Consistent marginals for the spin-1 XXZ two-leg ladder with a field along z

Each cell n ∈ ℤ has spins aₙ and bₙ of length 1 (ħ = 1), and

H = Σₙ [aˣₙaˣₙ₊₁ + aʸₙaʸₙ₊₁ + bˣₙbˣₙ₊₁ + bʸₙbʸₙ₊₁ + 0.25 (aᶻₙaᶻₙ₊₁ + bᶻₙbᶻₙ₊₁) + 2 (aˣₙbˣₙ + aʸₙbʸₙ) + 0.5 aᶻₙbᶻₙ − 1.5 (aᶻₙ + bᶻₙ)].

Bound the ground-state energy per cell, e, by requiring a cluster's density matrix to look translation invariant.

Gaps and percentages come from the printed, rounded numbers, unless stated otherwise.

On the consecutive sites a₁, b₁, a₂, b₂, a₃ (written a₁…a₃), sharing each term equally among its copies gives

K = (1/2) (aˣ₁aˣ₂ + aʸ₁aʸ₂ + aˣ₂aˣ₃ + aʸ₂aʸ₃) + bˣ₁bˣ₂ + bʸ₁bʸ₂ + (1/8) (aᶻ₁aᶻ₂ + aᶻ₂aᶻ₃) + (1/4) (bᶻ₁bᶻ₂ + aᶻ₁bᶻ₁ + aᶻ₂bᶻ₂) + aˣ₁bˣ₁ + aʸ₁bʸ₁ + aˣ₂bˣ₂ + aʸ₂bʸ₂ − (1/2) (aᶻ₁ + aᶻ₂ + aᶻ₃) − (3/4) (bᶻ₁ + bᶻ₂),

whose translates add up to H. The lowest sectors of K begin at −4.793 for total Sᶻ = 0 (51 states), −5.201 for 1 (45) and −5.215 for 2 (30). So e ≥ −5.215 (bounds are verified and rounded outwards). Averaged over translations, the true state has the same reduced density matrix (marginal) on a₁b₁a₂ and a₂b₂a₃, and minimizing ⟨K⟩ under that condition raises the bound to −5.048. To see what matters, each row below requires one more operator to have the same mean on all its copies in the cluster. Each was picked for its gain and simplicity, from up to 13 tried at that step.

operator | copies' means in the previous optimal density matrix | e ≥ | part of the full gain so far | lost if only this row is dropped (from unrounded values)
aᶻₙ | 0.34, 0.18, 0.85 | −5.121 | 56% | 76%
aˣₙbˣₙ(aᶻₙ₊₁)² + aʸₙbʸₙ(aᶻₙ₊₁)² | −0.60, −0.43 | −5.097 | 71% | under 0.1%
aᶻₙaᶻₙ₊₁ | −0.047, −0.124 | −5.089 | 75% | 19%
bᶻₙaᶻₙ₊₁ | 0.052, −0.021 | −5.081 | 80% | 21%
bˣₙaˣₙ₊₁ + bʸₙaʸₙ₊₁ | 0.955, 0.895 | −5.064 | 90% | 16%
aᶻₙbᶻₙ | −0.17, −0.09 | −5.054 | 96% | 5%
(aᶻₙ)² | 0.517, 0.508, 0.492 | −5.052 | 98% | 1%

The multipliers of these conditions add terms that cancel between translates. Rounded, they give the certificate

K′ = 0.5 (aˣ₁aˣ₂ + aʸ₁aʸ₂) + 0.5 (aˣ₂aˣ₃ + aʸ₂aʸ₃) + bˣ₁bˣ₂ + bʸ₁bʸ₂ + 0.55 aᶻ₁aᶻ₂ − 0.3 aᶻ₂aᶻ₃ + 0.25 bᶻ₁bᶻ₂ + aˣ₁bˣ₁ + aʸ₁bʸ₁ + aˣ₂bˣ₂ + aʸ₂bʸ₂ − 0.05 aᶻ₁bᶻ₁ + 0.55 aᶻ₂bᶻ₂ − 0.6 aᶻ₁ − 1.05 aᶻ₂ + 0.15 aᶻ₃ − 0.75 bᶻ₁ − 0.75 bᶻ₂ − 0.05 [aˣ₁bˣ₁(aᶻ₂)² + aʸ₁bʸ₁(aᶻ₂)²] + 0.05 [aˣ₂bˣ₂(aᶻ₃)² + aʸ₂bʸ₂(aᶻ₃)²] + 1.25 bᶻ₁aᶻ₂ − 1.25 bᶻ₂aᶻ₃ + 0.9 (bˣ₁aˣ₂ + bʸ₁aʸ₂) − 0.9 (bˣ₂aˣ₃ + bʸ₂aʸ₃) + 0.05 (aᶻ₁)² + 0.25 (aᶻ₂)² − 0.3 (aᶻ₃)².

The lowest sectors of K′ begin at −4.968 for total Sᶻ = 0, −5.052 for 1 and −5.059 for 2. So e ≥ −5.059. The last row's −5.052 uses the multipliers before rounding, and the full −5.048 uses all the conditions, in separate certificates.

Matrix-product states of bond dimension χ give e ≤ −4.779 (χ = 2), −4.850 (χ = 4), −4.862 (χ = 8) and −4.864 (χ = 16 to 32). The best product state found has −4.450, so the correlation energy is about 0.414. The table's three lower bounds impose no condition, equal means for the terms of H, and equal marginals. The gap from the third to −4.864 is given relative to the correlation energy.

best cluster tried of each length | states | no condition | terms of H | marginals | gap | time
a₁…b₂ | 81 | −5.25 | −5.25 | −5.25 | 93% | 0.3 s
a₁…a₃ | 243 | −5.215 | −5.098 | −5.048 | 44% | 0.2 s
a₁…b₃ | 729 | −5.031 | −4.984 | −4.980 | 28% | 2 s

Hence −4.980 ≤ e ≤ −4.864. The lower bound comes from the marginals on a₁…b₃, by a separate certificate that is not printed. On a₁…b₃, operators outside H close 3% of the gap left at −4.984.

uncertified mean (a selection) | optimum on 5 spins | on 6 | trial state
aˣₙaˣₙ₊₁ + aʸₙaʸₙ₊₁ | −1.009 | −0.981 | −0.932
bˣₙbˣₙ₊₁ + bʸₙbʸₙ₊₁ | −1.051 | −0.981 | −0.932
aᶻₙaᶻₙ₊₁ | −0.042 | −0.033 | −0.017
bᶻₙbᶻₙ₊₁ | −0.107 | −0.033 | −0.017
aˣₙbˣₙ + aʸₙbʸₙ | −1.083 | −1.086 | −1.084
aᶻₙbᶻₙ | −0.116 | −0.119 | −0.116
aᶻₙ | 0.250 | 0.257 | 0.256
bᶻₙ | 0.235 | 0.257 | 0.256

The optimum has entropy 0.79 bits on a₁…a₃ but 1.91 on a₁b₁a₂, a drop that no translation-invariant state can have. On a₁…b₃ the drop is 0.75 bits.

With coefficient g on O = aᶻₙ + bᶻₙ, equal marginals within a₁…b₃ and freshly optimized trial states with χ ≤ 16 give:

g | e ≥ | e ≤ | product state | gap | ⟨O⟩ at the optimum | in the trial state
−0.375 | −4.635 | −4.508 | −4.028 | 26% | 0.035 | 0.125
−0.75 | −4.715 | −4.578 | −4.113 | 29% | 0.333 | 0.251
−1.5 | −4.980 | −4.864 | −4.450 | 28% | 0.514 | 0.512
−2.25 | −5.469 | −5.350 | −5.013 | 35% | 0.667 | 0.785
−3 | −6.162 | −6.044 | −5.800 | 48% | 1.000 | 1.068